Josephson array at offset charge 1/5 on the hexagonal diamond lattice: moment bootstrap

On the infinite hexagonal diamond lattice (puckered honeycomb layers, joined by axial bonds), each site has a phase θ and an integer charge n = −i∂/∂θ. A site has 3 layer bonds and 1 axial bond. With ν = n − 1/5 and θ_ij = θ_i − θ_j,
H = ½ Σ ν_i² − 0.2 Σ_layer cos θ_ij − 0.05 Σ_axial cos θ_ij.
Bound the ground-state energy per site, e.

Bounds and proved ranges are rounded outwards (lower ends down, upper ends up). Gaps come from the rounded bounds.

A first lower bound is an uncertainty relation. Let C + iS = 0.2 Σ_layer exp i(θ − θ_j) + 0.05 exp i(θ − θ_axial) around a site, so that C² + S² ≤ 0.4225. For A = ν − i(2/3)S, A†A ≥ 0 reads ν² ≥ (2/3)C − (4/9)S². A site's energy is at least ½ν² − ½C ≥ (2/9)C² − (1/6)C − 169/1800, so e ≥ −0.126. Using instead ν² ≥ 0.04 and C ≤ 0.65 gives −0.305.

Trial states give the upper bounds −0.0010 from a mean-field product with ⟨n⟩ = 0.12 and |⟨exp iθ⟩| = 0.56; −0.0076 from a product of clusters of 4 sites. A pair gas starts from n = 0 everywhere, with energy 0.02. Exciting a bond to the normalized first-order correction to its two sites costs Δ = 1, with matrix element τ = 0.1√2 and 0.03536 on layer and axial bonds. Let ψ be the square root of a distribution that excites disjoint bonds with weight y² each, y = 0.13 and 0.032. As ψ ≥ 0 and no off-diagonal element of H is positive, other hops can be dropped, and a bond that is excited with probability w adds at most w(Δ − 2τ/y). The monomer–dimer recursion gives w ≥ 0.01557 and 0.0009296. With 3/2 and 1/2 bonds per site that adds at most −0.0280, so e ≤ −0.0080.

The bootstrap works with the moments of a large periodic lattice's ground state, which stays a ground state when averaged over the space group, complex conjugation and the global phase. Let 1 be a neighbour of site 0 across a layer bond and 2 be a neighbour across an axial bond, with a prime for another such neighbour, and average over the choices. Products are Weyl-ordered. Then
e = ½⟨ν²⟩ − 0.3⟨cos(θ₀ − θ₁)⟩ − 0.025⟨cos(θ₀ − θ₂)⟩.
Minimizing this under constraints that the ground state obeys gives a lower bound. For any operators O, the matrix ⟨O†O′⟩ is positive (positivity), and ⟨[H, O]⟩ = 0 (stationarity). As no O can lower the energy, the matrix G(O, O′) = ½⟨O†[H, O′] + O′†[H, O]⟩ is positive too (stability). For example,
⟨[H, ν₀ exp i(θ₀ − θ₁)]⟩ = −0.1 − 0.2⟨cos(θ₁ − θ₁′)⟩ − 0.025⟨cos(θ₁ − θ₂)⟩ − ⟨ν₀ν₁ cos(θ₀ − θ₁)⟩ + ⟨ν₀² cos(θ₀ − θ₁)⟩ + 0.1⟨cos(2θ₀ − 2θ₁)⟩ + 0.2⟨cos(2θ₀ − θ₁ − θ₁′)⟩ + 0.025⟨cos(2θ₀ − θ₁ − θ₂)⟩ = 0
⟨[H, ν₀ exp i(θ₀ − θ₂)]⟩ = −0.025 − 0.3⟨cos(θ₁ − θ₂)⟩ − ⟨ν₀ν₂ cos(θ₀ − θ₂)⟩ + ⟨ν₀² cos(θ₀ − θ₂)⟩ + 0.025⟨cos(2θ₀ − 2θ₂)⟩ + 0.3⟨cos(2θ₀ − θ₁ − θ₂)⟩ = 0
G(exp(iθ), exp(iθ)) = 1/2 + ⟨ν⟩
G(exp(−iθ), exp(−iθ)) = 1/2 − ⟨ν⟩
G(exp i(θ₀ − θ₁), exp i(θ₀ − θ₁)) = 1

The first rung is positivity for the operators 1, ν₀, and ν_j and exp ±iθ_0j for the 4 neighbours j of site 0. Later rungs add stationarity and stability, which grow with the moments in use, and these groups of operators (not counting any that the first rung has):
phases (17 operators): exp iθ within two steps
far (36 operators): ν and exp iθ_ij on bonds with an end within one step
two-step (36 operators): exp iθ_ik for two-step paths ijk that contain site 0
doubles (44 operators): exp 2iθ_ij on bonds at site 0, and exp ±i(θ_ji + θ_jk) for paths ijk that contain site 0
kicks (52 operators): exp iθ_i times 1, ν_i, ν_j or exp iθ_ij, and adjoints, on the same bonds
currents (16 operators): ν_i exp ±iθ_ij there
integers: ⟨O†N(N − 1)O′⟩ is positive for phase factors O, as N = n₀ or n₀ + n_j is a whole number
Each dual certificate is checked in interval arithmetic. Its residual is controlled by a priori bounds from ⟨ν²⟩ ≤ 0.70, which holds because e is at most the energy of n = 0.

Each row keeps the earlier constraints. Where there was a choice, the first column shows the gap that each candidate would leave, and the best was taken. Gaps to −0.0080 are relative to the best trial state's gain over the state n = 0, which is 0.02 + 0.0080 = 0.0280.
gap if added | added | moments | largest matrix | e ≥ | gap | seconds (other candidates excluded)
– | first rung | 19 | 14 | −0.0968 | 317% | 0.02
phases 317%, far 293%, two-step 252%, doubles 221%, kicks 182%, currents 183%, integers 301%, stationarity 317%, stability 317% | kicks | 67 | 26 | −0.0589 | 182% | 0.04
phases 182%, far 181%, two-step 176%, doubles 182%, currents 181%, integers 141%, stationarity 176%, stability 182% | integers | 109 | 26 | −0.0476 | 141% | 0.08
phases 141%, far 140%, two-step 136%, doubles 141%, currents 136%, stationarity 138%, stability 141% | two-step | 312 | 50 | −0.0460 | 136% | 0.2
phases 132%, far 131%, doubles 133%, currents 110%, stationarity 131%, stability 136% | currents | 341 | 66 | −0.0387 | 110% | 0.3
phases 110%, far 103%, doubles 103%, stationarity 104%, stability 110% | doubles | 561 | 110 | −0.0367 | 103% | 0.8
phases 103%, far 96%, stationarity 96%, stability 103% | stationarity | 561 | 110 | −0.0349 | 96% | 0.8
phases 96%, far 89%, stability 96% | far | 829 | 146 | −0.0329 | 89% | 1
phases 89%, stability 89% | phases | 829 | 146 | −0.0329 | 89% | 1
– | stability | 910 | 146 | −0.0329 | 89% | 2
The last rung has 61 stationarity equations. Its gap is 130% without integers, 119% without currents, 101% without two-step, 96% without stationarity, 96% without far, 96% without doubles and still 89% without any one of stability, kicks or phases.

Some optimal moments of the first and last rungs follow. They are uncertified, and quantities at an optimum use their unrounded values. Extremizing a moment on the last rung, with the energy held below the best trial state's, proves a range for it. A dash marks a first-rung moment that isn't in e.
moment | first rung | last rung | proved range
⟨ν⟩ | – | −0.11 | −0.25 to 0.14
⟨ν²⟩ | 0.12 | 0.19 | 0.08 to 0.32
⟨cos(θ₀ − θ₁)⟩ | 0.48 | 0.40 | 0.15 to 0.52
⟨cos(θ₀ − θ₂)⟩ | 0.46 | 0.32 | −0.38 to 0.51
⟨ν₀ν₁⟩ | – | −0.03 | −0.13 to 0.05
⟨cos(2θ₀ − 2θ₁)⟩ | – | 0.02 | −0.05 to 0.10
The bounds leave open whether the mean charge ⟨n⟩ = ⟨ν⟩ + 1/5 is exactly 0. In all, −0.0329 ≤ e ≤ −0.0080. Fitted to the last rung's moments, the operator A ≈ ν₀ + 0.11 − 0.24i Σ_layer sin θ_0j − 0.13i Σ_axial sin θ_0j + 0.028i Σ_layer sin 2θ_0j + 0.022i Σ_axial sin 2θ_0j has ⟨A†A⟩ = 0.014 before rounding, against 0.19 for its first term alone, so its square is a nearly tight constraint.

With kicks, integers, two-step, currents and doubles added, at other Josephson couplings:
factor | e ≥ | trial state's e | ⟨ν⟩
1/4 | 0.018010 | 0.018099 | −0.2004 to −0.1988
1/2 | 0.0107 | 0.0126 | −0.206 to −0.159
2 | −0.203 | −0.158 | −0.30 to 0.28
4 | −0.627 | −0.573 | −0.33 to 0.33